The Neumann gap of a polyomino of 24 squares

· · A B · · ·
· C D E F G ·
· H I · J K ·
L M N O P Q R
S T U · V · W
· · · · X · ·

With ∂ψ/∂n = 0 on the boundary of these 24 unit squares, the continuum −∇² has λ₁ = 0. Bound λ₂. Where does the comparison with a graph lose?

Bounds are rounded outwards (lower ones down, upper ones up). Widths come from the printed bounds.

Let m be the mean of ψ on a square. Over adjacent pairs, Σ(m − m′)² ≤ ∫|∇ψ|², and the variance within the squares is at most ∫|∇ψ|²/π². Adding the variances between and within them gives 1/λ₂ ≤ 1/a + 1/π², where a is the gap of the squares' graph Laplacian.

Dropping BE, CH, FJ, GK, HM, KQ, ST and TU leaves a tree. Join every pair of squares by its path. By Cauchy–Schwarz, 24/a is at most the largest total length of the paths through one link.

link | smaller side | sizes | each side's summed distances to it | total length
NO | JKOPQRVWX | 9, 15 | 20, 36 | 9×15 + 15×20 + 9×36 = 759
IN | ABCDEFGHI | 9, 15 | 18, 38 | 9×15 + 15×18 + 9×38 = 747
OP | JKPQRVWX | 8, 16 | 12, 51 | 8×16 + 16×12 + 8×51 = 728
DI | ABCDEFG | 7, 17 | 10, 54 | 7×17 + 17×10 + 7×54 = 667
MN | LMST | 4, 20 | 4, 57 | 4×20 + 20×4 + 4×57 = 388
DE | EFG | 3, 21 | 3, 75 | 3×21 + 21×3 + 3×75 = 351
PQ | QRW | 3, 21 | 3, 73 | 3×21 + 21×3 + 3×73 = 345
EF | FG | 2, 22 | 1, 96 | 2×22 + 22×1 + 2×96 = 258
QR | RW | 2, 22 | 1, 94 | 2×22 + 22×1 + 2×94 = 254
AD | AB | 2, 22 | 1, 78 | 2×22 + 22×1 + 2×78 = 222
LM | LS | 2, 22 | 1, 78 | 2×22 + 22×1 + 2×78 = 222
JP | JK | 2, 22 | 1, 76 | 2×22 + 22×1 + 2×76 = 218
PV | VX | 2, 22 | 1, 76 | 2×22 + 22×1 + 2×76 = 218
FG | G | 1, 23 | 0, 118 | 23 + 118 = 141
RW | W | 1, 23 | 0, 116 | 23 + 116 = 139
AB | B | 1, 23 | 0, 100 | 23 + 100 = 123
LS | S | 1, 23 | 0, 100 | 23 + 100 = 123
JK | K | 1, 23 | 0, 98 | 23 + 98 = 121
VX | X | 1, 23 | 0, 98 | 23 + 98 = 121
CD | C | 1, 23 | 0, 80 | 23 + 80 = 103
MT | T | 1, 23 | 0, 80 | 23 + 80 = 103
HI | H | 1, 23 | 0, 70 | 23 + 70 = 93
NU | U | 1, 23 | 0, 64 | 23 + 64 = 87

So a ≥ 8/253 and λ₂ ≥ 0.0315. The full Laplacian has the diagonal (2, 2, 2, 4, 3, 3, 2, 3, 3, 3, 3, 2, 4, 4, 2, 4, 3, 2, 2, 3, 2, 2, 1, 1). With 0.13 taken off it, the pivots are 1.87, 1.34, 1.87, 2.59, 1.36, 2.14, 1.40, 2.13, 1.28, 2.15, 1.24, 1.87, 2.46, 1.95, 1.36, 1.84, 0.155, −4.60, 1.58, 3.52, 2.85, 1.44, 0.080, 0.0040. Only R's is negative, so a > 0.13 and λ₂ ≥ 0.128. From above, try a bilinear ψ with these corner values:

  ·   ·  −5  −4  −3   ·   ·   ·
  · −10  −8  −4   1   9  11   ·
  · −11 −10  −6   5  10  12   ·
−18 −15 −12  −6   6  12  17  22
−19 −17 −14  −8   8  14  21  23
−19 −18 −15 −13  15  15  24  24
  ·   ·   ·   ·  16  16   ·   ·

Summed from A to X, ∫|∇ψ|² = (60 + 94 + 28 + 120 + 426 + 300 + 30 + 82 + 160 + 196 + 156 + 52 + 78 + 240 + 1192 + 240 + 274 + 120 + 16 + 60 + 166 + 186 + 34 + 6)/6 = 2158/3, ∫ψ² = (1020 + 268 + 3436 + 1824 + 240 + 1554 + 3984 + 5224 + 2680 + 2548 + 5928 + 10738 + 7608 + 3720 + 592 + 3720 + 9352 + 15558 + 11998 + 9246 + 5704 + 6168 + 19060 + 8652)/36 = 70411/18 and ∫ψ = 3/2. Without its mean, ψ gives λ₂ ≤ 0.184. On triangles of diameter h, Crouzeix–Raviart elements with Liu's correction, and conforming linear ones, give these lower and upper bounds:

h | edges | lower | upper | width/upper | time
1 | 161 | 0.141 | 0.185 | 24% | 10 ms
1/2 | 610 | 0.152 | 0.171 | 11% | 20 ms
1/4 | 2372 | 0.1577 | 0.1647 | 4.3% | 50 ms
1/8 | 9352 | 0.1597 | 0.1626 | 1.8% | 0.4 s (also bounding λ₃ to λ₆)

Test each step on an accurate normalized trial state, of energy 0.1611 (uncertified). Its Σ(m − m′)² is 0.1316, which is 82% of that energy. Its means carry 98.8% of the norm, and their Rayleigh quotient on the graph is 0.133, against a ≈ 0.130. The largest jumps in m are 0.16 at OP, 0.16 at NO, 0.12 at EF and 0.090 at DE.